Density-matrix bounds for H₂AlO as its Al–H bonds stretch, (9e, 8o)

The model geometry is planar C2v, with these bond lengths in Å: Al–O 1.74; each Al–H 1.58. Angle: H1–Al–H2 128°. From there Al–H1 and Al–H2 are set to r = 1.3, 1.58, 1.9, 2.3, 2.7, 3.2 and 3.9 Å, the pieces moving rigidly. At each point H is the Coulomb Hamiltonian of 9 electrons in the 8 natural orbitals of a ²B₂ CASSCF/cc-pVDZ solution, with 7 inner orbitals (5 a₁, 1 b₁, 1 b₂) kept full. This finite model is defined by its integrals in double precision, and its lower bounds say nothing about the continuum.

Orbitals at 1.58 Å (C2v labels; main atomic weights; outer means beyond the valence shells):
1 (b₂): σ(Al–H); H 1s 60%, Al 3p 38%
2 (a₁): on O; O 2s 84%, O 2p 11%
3 (a₁): σ(Al–O); O 2p 79%, Al 3p 9%
4 (b₁): O 2pπ
5 (b₂): O 2p
6 (b₁): partly outer O p
7 (a₁): partly outer
8 (b₂): outer O p

E(r) is H's lowest doublet eigenvalue, in millihartree (mEh) from −317.919 hartree. The correlation energy will mean its depth below Φ, the high-spin determinant of these orbitals with most weight in that state. How do the lower bounds hold up along this path, and what do they prove about its shape?

Energy bounds are rounded outwards (lower ones down, upper ones up). The gaps and percentages that follow come from the printed numbers.

⟨H⟩ is linear in the one- and two-electron density matrices (the moments), so its minimum under conditions that every state obeys is a lower bound, here certified in interval arithmetic. The minimizing moments are called the optimum. With annihilators a, occupations n = a†a and their total N, ⟨B†B⟩ ≥ 0 for any linear combination B of monomials aa (D), a†a† (Q) or a†a (G). For aaa (T1) or a†aa (T2), the three-electron terms cancel in ⟨B†B + BB†⟩ ≥ 0. With S_z = S = 1/2, the sum rules are ⟨X(N↑ − 5)⟩ = ⟨X(N↓ − 4)⟩ = ⟨XS₊⟩ = 0 for X = 1 or a†a.

Full CI gives the trial state Ψ (²B₂), which is numerically exact, so the gaps below are the lower bounds' own slack.
r | natural occupations | weight of Φ | correlation energy | E ≤
1.3 Å | 2.00 2.00 1.98 1.97 0.99 0.03 0.02 0.01 | 0.97 | 72.3 | −13.379
1.58 Å | 2.00 2.00 1.98 1.97 0.99 0.03 0.02 0.01 | 0.97 | 73.2 | −73.397
1.9 Å | 2.00 2.00 1.98 1.97 0.99 0.03 0.02 0.01 | 0.97 | 74.6 | −34.192
2.3 Å | 2.00 2.00 1.97 1.97 0.99 0.03 0.03 0.01 | 0.97 | 76.6 | 57.832
2.7 Å | 2.00 2.00 1.97 1.97 0.99 0.03 0.03 0.01 | 0.97 | 79.0 | 148.580
3.2 Å | 2.00 2.00 1.97 1.97 0.99 0.03 0.03 0.01 | 0.96 | 81.2 | 238.613
3.9 Å | 2.00 2.00 1.98 1.97 0.99 0.03 0.03 0.01 | 0.97 | 76.0 | 315.537

Lower bounds, with each gap as a share of the correlation energy:
r | DQ | DQG | DQG+T1 | DQG+T1+T2
1.3 Å | −572 (773%) | −19.29 (8.2%) | −16.01 (3.6%) | −13.573 (0.27%)
1.58 Å | −650 (788%) | −79.62 (8.5%) | −76.14 (3.7%) | −73.599 (0.28%)
1.9 Å | −638 (809%) | −40.90 (9.0%) | −37.14 (4.0%) | −34.407 (0.29%)
2.3 Å | −581 (834%) | 50.42 (9.7%) | 54.50 (4.3%) | 57.600 (0.30%)
2.7 Å | −523 (850%) | 140.36 (10%) | 144.69 (4.9%) | 148.329 (0.32%)
3.2 Å | −461 (862%) | 229.32 (11%) | 233.89 (5.8%) | 238.343 (0.33%)
3.9 Å | −357 (885%) | 305.56 (13%) | 310.33 (6.9%) | 315.304 (0.31%)
mean seconds | 0.4 | 0.8 | 1.5 | 11

Next is the DQG optimum, uncertified. An eigenvalue is the least value of a condition's mean square over B with coefficients of norm 1 (– if above −10⁻⁵). At 2.7 Å, 3.2 Å and 3.9 Å another doublet is so close that the optimum may resemble a mixture of states.
r | DQG gap | largest difference from Ψ's occupations | T1 eigenvalue | T2 eigenvalue | gap closed by T1
1.3 Å | 5.911 | 0.12 | −0.0042 | −0.0085 | 55%
1.58 Å | 6.223 | 0.14 | −0.0045 | −0.0095 | 56%
1.9 Å | 6.708 | 0.15 | −0.0051 | −0.011 | 56%
2.3 Å | 7.412 | 0.18 | −0.0054 | −0.012 | 55%
2.7 Å | 8.22 | 0.20 | −0.0054 | −0.013 | 53%
3.2 Å | 9.293 | 0.25 | −0.0058 | −0.014 | 49%
3.9 Å | 9.977 | 0.34 | −0.0051 | −0.015 | 48%

At 1.58 Å, Ψ has the leading weights |22221000⟩ 0.970, |22111110⟩ 0.0082, |22201200⟩ 0.0054 (digits are occupations of that point's natural orbitals, in order). The DQG optimum violates T1, for example on orbitals 1 [σ(Al–H)], 4 [O 2pπ] and 6 [partly outer O p]. Take B₁ = a₄↓a₄↑a₁↓ and B₂ = a₆↓a₆↑a₁↓ (braces are anticommutators).
rounded mean of | Ψ | DQG
{B₁†, B₁} = n₁↓n₄↑n₄↓ + (1−n₁↓)(1−n₄↑)(1−n₄↓) = 1 − n₁↓ − n₄↑ − n₄↓ + n₁↓n₄↑ + n₁↓n₄↓ + n₄↑n₄↓ | 0.9803 | 0.8588
{B₂†, B₂} = n₁↓n₆↑n₆↓ + (1−n₁↓)(1−n₆↑)(1−n₆↓) | 0.0063 | 0.0025
{B₁†, B₂} = [n₁↓ + (1−n₁↓)]a†₄↑a†₄↓a₆↓a₆↑ = a†₄↑a†₄↓a₆↓a₆↑ | −0.0741 | −0.0724
In the last column the cross term's size exceeds the Cauchy–Schwarz limit √(0.8588×0.0025) = 0.0463. For B = B₁ + 8B₂, ⟨B†B + BB†⟩ = 0.8588 + 64×0.0025 − 16×0.0724 = −0.1396, against 0.1979 in Ψ. Alone, this 2×2 block gives E ≥ −79.51, closing 1.8% of the gap.

That optimum also violates T2, for example on orbitals 1 [σ(Al–H)], 3 [σ(Al–O)], 4 [O 2pπ], 6 [partly outer O p] and 7 [partly outer]. Take B₁ = a†₆↑a₃↓a₁↓ and B₂ = a†₄↑a₇↓a₁↓.
rounded mean of | Ψ | DQG
{B₁†, B₁} = n₁↓n₃↓(1−n₆↑) + (1−n₁↓)(1−n₃↓)n₆↑ = n₆↑ + n₁↓n₃↓ − n₁↓n₆↑ − n₃↓n₆↑ | 0.978 | 0.974
{B₂†, B₂} = n₁↓(1−n₄↑)n₇↓ + (1−n₁↓)n₄↑(1−n₇↓) | 0.003 | −0.001
{B₁†, B₂} = [n₁↓ + (1−n₁↓)]a†₃↓a†₄↑a₇↓a₆↑ = a†₃↓a†₄↑a₇↓a₆↑ | 0.051 | 0.050
The last column's −0.001 for B₂ is already impossible, and the cross term makes it worse. For B = B₁ − 12B₂, ⟨B†B + BB†⟩ = 0.974 − 144×0.001 − 24×0.050 = −0.370, against 0.186 in Ψ. Alone, this 2×2 block gives E ≥ −79.54, closing 1.3% of the gap.

At 3.9 Å, where the DQG gap is largest in mEh, Ψ has the leading weights |22221000⟩ 0.968, |22111110⟩ 0.0086, |22201200⟩ 0.0054. The DQG optimum violates T2, for example on orbitals 1 [σ(Al–H)], 3 [σ(Al–O)], 4 [O 2pπ], 6 [partly outer O p] and 7 [partly outer]. Take B₁ = a†₇↓a₄↑a₁↓ and B₂ = a†₃↓a₆↑a₁↓.
rounded mean of | Ψ | DQG
{B₁†, B₁} = n₁↓n₄↑(1−n₇↓) + (1−n₁↓)(1−n₄↑)n₇↓ = n₇↓ + n₁↓n₄↑ − n₁↓n₇↓ − n₄↑n₇↓ | 0.9774 | 0.9779
{B₂†, B₂} = n₁↓(1−n₃↓)n₆↑ + (1−n₁↓)n₃↓(1−n₆↑) | 0.0037 | −0.0006
{B₁†, B₂} = [n₁↓ + (1−n₁↓)]a†₃↓a†₄↑a₇↓a₆↑ = a†₃↓a†₄↑a₇↓a₆↑ | −0.0523 | −0.0540
The last column's −0.0006 for B₂ is already impossible, and the cross term makes it worse. For B = B₁ + 11B₂, ⟨B†B + BB†⟩ = 0.9779 − 121×0.0006 − 22×0.0540 = −0.2827, against 0.2745 in Ψ. Alone, this 2×2 block gives E ≥ 305.59, closing 0.3% of the gap.

That optimum also violates T1, for example on orbitals 1 [σ(Al–H)], 5 [O 2p] and 8 [outer O p]. For B = a₈↓a₅↓a₁↓, {B†, B} = n₁↓n₅↓n₈↓ + (1−n₁↓)(1−n₅↓)(1−n₈↓) = 1 − n₁↓ − n₅↓ − n₈↓ + n₁↓n₅↓ + n₁↓n₈↓ + n₅↓n₈↓ has the rounded mean 0.000 in Ψ, but −0.003 in that optimum. Alone, this inequality gives E ≥ 305.58, closing 0.2% of the gap.

One point's lower bound and another's upper bound enclose E(3.9 Å) − E(1.58 Å), which the trial energies put at 388.934.
conditions | at least | at most | width over that
DQG | 305.56 − (−73.397) = 378.957 | 315.537 − (−79.62) = 395.157 | 4.2%
DQG+T1 | 310.33 − (−73.397) = 383.727 | 315.537 − (−76.14) = 391.677 | 2.0%
DQG+T1+T2 | 315.304 − (−73.397) = 388.701 | 315.537 − (−73.599) = 389.136 | 0.11%
DQG proves that 1.58 Å is the lowest of these points in this orbital space, whereas DQ cannot rule out 1.3 Å, 1.9 Å, 2.3 Å, 2.7 Å, 3.2 Å or 3.9 Å.